Three-index conditions on a few orbitals: PbH, (5e, 5o)

The bond length is set to 1.86 Å. H is the Coulomb Hamiltonian of 5 electrons in the 5 natural orbitals of a ²B₁ CASSCF/def2-SVP (core potential on Pb) solution, with 9 inner orbitals (4 a₁, 1 a₂, 2 b₁, 2 b₂) kept full. This finite model is defined by its integrals in double precision, and its lower bounds say nothing about the continuum.

Orbitals (C2v labels; main atomic weights):
1 (a₁): σ; Pb 6s 76%, H 1s 18%
2 (a₁): σ; Pb 6p 46%, H 1s 38%
3 (b₁): Pb 6pπ
4 (a₁): σ*; Pb 6p 49%, H 1s 44%
5 (b₂): Pb 6pπ

The determinant Φ with occupations |22100⟩ and unpaired spins up lies at −192.3816 hartree. E is H's lowest doublet eigenvalue, in millihartree (mEh) from there, and −E will be called the correlation energy. On which orbitals must T1 and T2′ be imposed to mend the DQG lower bound?

Energy bounds are rounded outwards (lower ones down, upper ones up). The gaps and percentages that follow come from the printed numbers, and are rounded up where marked ≤.

⟨H⟩ is linear in the one- and two-electron density matrices (the moments), so its minimum under conditions that every state obeys is a lower bound, here certified in interval arithmetic. The minimizing moments are called the optimum. With annihilators a, occupations n = a†a and their total N, ⟨B†B⟩ ≥ 0 for any linear combination B of monomials aa (D), a†a† (Q) or a†a (G). For aaa (T1) or a†aa (T2), the three-electron terms cancel in ⟨B†B + BB†⟩ ≥ 0. T2′ is ⟨B†B + CC†⟩ ≥ 0, where C is of type a†aa and B adds single annihilators to it. With S_z = S = 1/2, the sum rules are ⟨X(N↑ − 3)⟩ = ⟨X(N↓ − 2)⟩ = ⟨XS₊⟩ = 0 for X = 1 or a†a.

Full CI (18 ²B₁ functions) gives a state Ψ with the leading weights |22100⟩ 0.964, |20120⟩ 0.016, |11102⟩ 0.0063, |02102⟩ 0.0049, |11120⟩ 0.0037, |20102⟩ 0.0031 and occupations 1.977, 1.951, 1.000, 0.043, 0.029. Ψ proves E ≤ −30.5729 and is numerically exact, so a lower bound's gap to that is its own slack. DQG gives E ≥ −31.150 in 0.08 s, a gap of 0.5771 mEh, or 1.9% of the correlation energy.

Restricted to k orbitals, T1 and T2′ are matrices with one row for each operator, or C(2k,3) + 2k C(2k,2) + 2k rows. The DQG optimum, with (uncertified) occupations 1.976, 1.950, 1.000, 0.043, 0.031, violates them by over 10⁻⁵ on 7 of the 10 pairs, 10 of the 10 triples and 5 of the 5 quadruples of orbitals. An eigenvalue is the least value of a condition's mean square over B with coefficients of norm 1. Each line below adds the conditions on one of the most violated sets to DQG, or on all sets of a size at once, as separate matrices.
orbitals | rows | lowest eigenvalue | E ≥ | DQG gap closed
{1,4} | 32 | −0.00070 | −31.135 | 2.6%
{3,4} | 32 | −0.00019 | −31.135 | 2.6%
{1,2,4} | 116 | −0.0019 | −30.7492 | 69%
{1,2,5} | 116 | −0.0010 | −31.047 | 18%
{1,3,4} | 116 | −0.00090 | −31.063 | 15%
{1,2,4,5} | 288 | −0.0026 | −30.5923 | 97%
{1,2,3,4} | 288 | −0.0022 | −30.6044 | 95%
{1,2,3,5} | 288 | −0.0013 | −31.003 | 25%
{1,3,4,5} | 288 | −0.0011 | −31.015 | 23%
all pairs | 320 | – | −31.121 | 5.0%
all triples | 1160 | – | −30.6673 | 84%
all quadruples | 1440 | – | −30.5753 | 99.6%

Now grow the best of those quadruples, 1, 2 [σ], 4 [σ*] and 5 [Pb 6pπ], by adding each time the orbital that exposes the lowest eigenvalue. The DQG optimum violates T1 on the set. Take B₁ = a₅↑a₂↓a₁↓ and B₂ = a₅↑a₄↓a₂↓ (braces are anticommutators).
rounded mean of | Ψ | DQG
{B₁†, B₁} = n₁↓n₂↓n₅↑ + (1−n₁↓)(1−n₂↓)(1−n₅↑) = 1 − n₁↓ − n₂↓ − n₅↑ + n₁↓n₂↓ + n₁↓n₅↑ + n₂↓n₅↑ | 0.0000 | 0.0000
{B₂†, B₂} = n₂↓n₄↓n₅↑ + (1−n₂↓)(1−n₄↓)(1−n₅↑) | 0.0004 | −0.0001
{B₁†, B₂} = −[n₂↓n₅↑ − (1−n₂↓)(1−n₅↑)]a†₁↓a₄↓ = (1 − n₂↓ − n₅↑)a†₁↓a₄↓ | 0.0000 | 0.0004
The last column's −0.0001 for B₂ is already impossible, and the cross term makes it worse. For B = B₁ − B₂, ⟨B†B + BB†⟩ = 0.0000 − 0.0001 − 2×0.0004 = −0.0009, against 0.0004 in Ψ.
The DQG optimum violates T2′ on the set. Take B₁ = a†₂↑a₅↑a₄↓, B₂ = a†₄↑a₅↑a₂↓ and B₃ = a†₄↑a₅↑a₁↓.
rounded mean of | Ψ | DQG
{B₁†, B₁} = (1−n₂↑)n₄↓n₅↑ + n₂↑(1−n₄↓)(1−n₅↑) = n₂↑ − n₂↑n₄↓ − n₂↑n₅↑ + n₄↓n₅↑ | 0.9650 | 0.9665
{B₂†, B₂} = n₂↓(1−n₄↑)n₅↑ + (1−n₂↓)n₄↑(1−n₅↑) | 0.0261 | 0.0227
{B₃†, B₃} = n₁↓(1−n₄↑)n₅↑ + (1−n₁↓)n₄↑(1−n₅↑) | 0.0094 | 0.0091
{B₁†, B₂} = −[n₅↑ + (1−n₅↑)]a†₄↑a†₄↓a₂↓a₂↑ = −a†₄↑a†₄↓a₂↓a₂↑ | 0.1242 | 0.1253
{B₁†, B₃} = [n₅↑ + (1−n₅↑)]a†₄↑a†₄↓a₂↑a₁↓ = a†₄↑a†₄↓a₂↑a₁↓ | 0.0430 | 0.0390
{B₂†, B₃} = [(1−n₄↑)n₅↑ − n₄↑(1−n₅↑)]a†₂↓a₁↓ = −(n₄↑ − n₅↑)a†₂↓a₁↓ | 0.0142 | 0.0129
For B = B₁ − 9B₂ + 8B₃, the last column gives ⟨B†B + BB†⟩ = 0.9665 + 81×0.0227 + 64×0.0091 − 18×0.1253 + 16×0.0390 − 144×0.0129 = −0.1014, against 0.0883 in Ψ. With 288 rows on {1,2,4,5} (0.4 s), E ≥ −30.5923: 97% of the DQG gap is closed.

Orbital 3 [Pb 6pπ] comes last. The previous optimum violates T1 on the enlarged set. For B = a₅↑a₃↓a₃↑, {B†, B} = n₃↑n₃↓n₅↑ + (1−n₃↑)(1−n₃↓)(1−n₅↑) = 1 − n₃↑ − n₃↓ − n₅↑ + n₃↑n₃↓ + n₃↑n₅↑ + n₃↓n₅↑ has the rounded mean 0.00000 in Ψ, but −0.00002 in that optimum. With 580 rows on {1,2,3,4,5} (0.7 s), E ≥ −30.5730: 99.98% of the DQG gap is closed, and 0.0001 mEh (≤ 0.00033% of the correlation energy) is left.

Leaving one orbital out loses part of the full gain, from DQG to T1 and T2′ on all orbitals:
orbital | occupation in Ψ | E ≥ | share of the full gain lost
1 [σ] | 1.977 | −31.045 | 82%
2 [σ] | 1.951 | −31.015 | 77%
3 [Pb 6pπ] | 1.000 | −30.5923 | 3.3%
4 [σ*] | 0.043 | −31.003 | 75%
5 [Pb 6pπ] | 0.029 | −30.6044 | 5.4%

So 4 of the 5 orbitals, with 50% of the rows, bring 97% of what all 5 gain.